Lehmann's and Ritz's bounds from two functions for a linear rotor in an axial field

(a) A linear rotor has H = L² + V with V = (1/4) cos²θ − (1/2) cos³θ, in units of its rotational constant. E₀ < E₁ < … are its levels with L_z = 1. Enclose E₀ and E₁ with 2 × 2 matrices.
(b) As in (a), with V = 2 cos²θ − (1/2) cos³θ.

Bounds, including those on roots, are rounded outwards (lower ones down, upper ones up). Percentage gaps come from the rounded numbers as printed.

(a) Writing ψ = f(θ) sin θ e^(iϕ) turns H into −∇² + V on f, where ∇²f = f″ + 3f′ cot θ, with weight sin³θ, and V gains the constant 2. With c = cos θ ∈ [−1, 1] and the constant 2 included, V = −c³/2 + c²/4 + 2.

Without V, level n is n(n + 3). Since
  V − 7/4 = −c³/2 + c²/4 + 1/4 = (1 − c)[(1/2)(c + 1/4)² + 7/32] ≥ 0
min–max gives E₂ ≥ 10 + 7/4 = 47/4.

Put K = H − 47/4, and take χ₁ = 1 and χ₂ = c. Then Kχ₁ = −c³/2 + c²/4 − 39/4 and Kχ₂ = −c⁴/2 + c³/4 − 23c/4. Averaging over the normalized measure, ⟨cⁿ⁺²⟩/⟨cⁿ⟩ = (n + 1)/(n + 5) and odd moments vanish, so ⟨c²⟩ = 1/5, ⟨c⁴⟩ = 3/35, ⟨c⁶⟩ = 1/21 and ⟨c⁸⟩ = 1/33. Then
  A₁₁ = (χ₁, Kχ₁) = ⟨−c³/2 + c²/4 − 39/4⟩ = 1/20 − 39/4 = −97/10
  A₁₂ = (χ₁, Kχ₂) = ⟨−c⁴/2 + c³/4 − 23c/4⟩ = −3/70
  A₂₂ = (χ₂, Kχ₂) = ⟨−c⁵/2 + c⁴/4 − 23c²/4⟩ = 3/140 − 23/20 = −79/70
  B₁₁ = (Kχ₁, Kχ₁) = ⟨c⁶/4 − c⁵/4 + c⁴/16 + 39c³/4 − 39c²/8 + 1521/16⟩ = 1/84 + 3/560 − 39/40 + 1521/16 = 9881/105
  B₁₂ = (Kχ₁, Kχ₂) = ⟨c⁷/4 − c⁶/4 + c⁵/16 + 31c⁴/4 − 31c³/8 + 897c/16⟩ = −1/84 + 93/140 = 137/210
  B₂₂ = (Kχ₂, Kχ₂) = ⟨c⁸/4 − c⁷/4 + c⁶/16 + 23c⁵/4 − 23c⁴/8 + 529c²/16⟩ = 1/132 + 1/336 − 69/280 + 529/80 = 491/77
and the overlaps are S = [[1, 0], [0, 1/5]]. A is negative definite, with determinant 13408/1225.

Write E = 47/4 − s. Ritz's det(A + sS) = 0 is 245s² − 3759s + 13408 = 0, with roots of at least 9.70226 and 5.64059. Lehmann's det(B + sA) = 0 is 5309568s² − 81497418s + 290887801 = 0, with roots of at most 9.70279 and 5.64638. The latter is Ritz's method for 1/K on the vectors Kχ, and gives lower bounds on E₀ and E₁, since K has no third negative level.

So 2.04721 ≤ E₀ ≤ 2.04774 and 6.10362 ≤ E₁ ≤ 6.10941, gaps of 0.013% and 0.14% of the numerical spacing. The uncertified numerical values are 2.047354 and 6.104775.

(b) With c = cos θ ∈ [−1, 1] and the constant 2 included, V = −c³/2 + 2c² + 2.

Without V, level n is n(n + 3). Since
  V − 2 = 2c² − c³/2 = c²(2 − c/2) ≥ 0
min–max gives E₂ ≥ 10 + 2 = 12.

Put K = H − 12, and take χ₁ = 1 and χ₂ = c. Then Kχ₁ = −c³/2 + 2c² − 10 and Kχ₂ = −c⁴/2 + 2c³ − 6c. Averaging over the normalized measure, ⟨cⁿ⁺²⟩/⟨cⁿ⟩ = (n + 1)/(n + 5) and odd moments vanish, so ⟨c²⟩ = 1/5, ⟨c⁴⟩ = 3/35, ⟨c⁶⟩ = 1/21 and ⟨c⁸⟩ = 1/33. Then
  A₁₁ = (χ₁, Kχ₁) = ⟨−c³/2 + 2c² − 10⟩ = 2/5 − 10 = −48/5
  A₁₂ = (χ₁, Kχ₂) = ⟨−c⁴/2 + 2c³ − 6c⟩ = −3/70
  A₂₂ = (χ₂, Kχ₂) = ⟨−c⁵/2 + 2c⁴ − 6c²⟩ = 6/35 − 6/5 = −36/35
  B₁₁ = (Kχ₁, Kχ₁) = ⟨c⁶/4 − 2c⁵ + 4c⁴ + 10c³ − 40c² + 100⟩ = 1/84 + 12/35 − 8 + 100 = 38789/420
  B₁₂ = (Kχ₁, Kχ₂) = ⟨c⁷/4 − 2c⁶ + 4c⁵ + 8c⁴ − 32c³ + 60c⟩ = −2/21 + 24/35 = 62/105
  B₂₂ = (Kχ₂, Kχ₂) = ⟨c⁸/4 − 2c⁷ + 4c⁶ + 6c⁵ − 24c⁴ + 36c²⟩ = 1/132 + 4/21 − 72/35 + 36/5 = 235/44
and the overlaps are S = [[1, 0], [0, 1/5]]. A is negative definite, with determinant 1935/196.

Write E = 12 − s. Ritz's det(A + sS) = 0 is 980s² − 14448s + 48375 = 0, with roots of at least 9.602 and 5.1407. Lehmann's det(B + sA) = 0 is 19156500s² − 283716720s + 956442031 = 0, with roots of at most 9.6211 and 5.1895.

So 2.3789 ≤ E₀ ≤ 2.3980 and 6.8105 ≤ E₁ ≤ 6.8593, gaps of 0.43% and 1.1% of the numerical spacing. The uncertified numerical values are 2.38080 and 6.83933.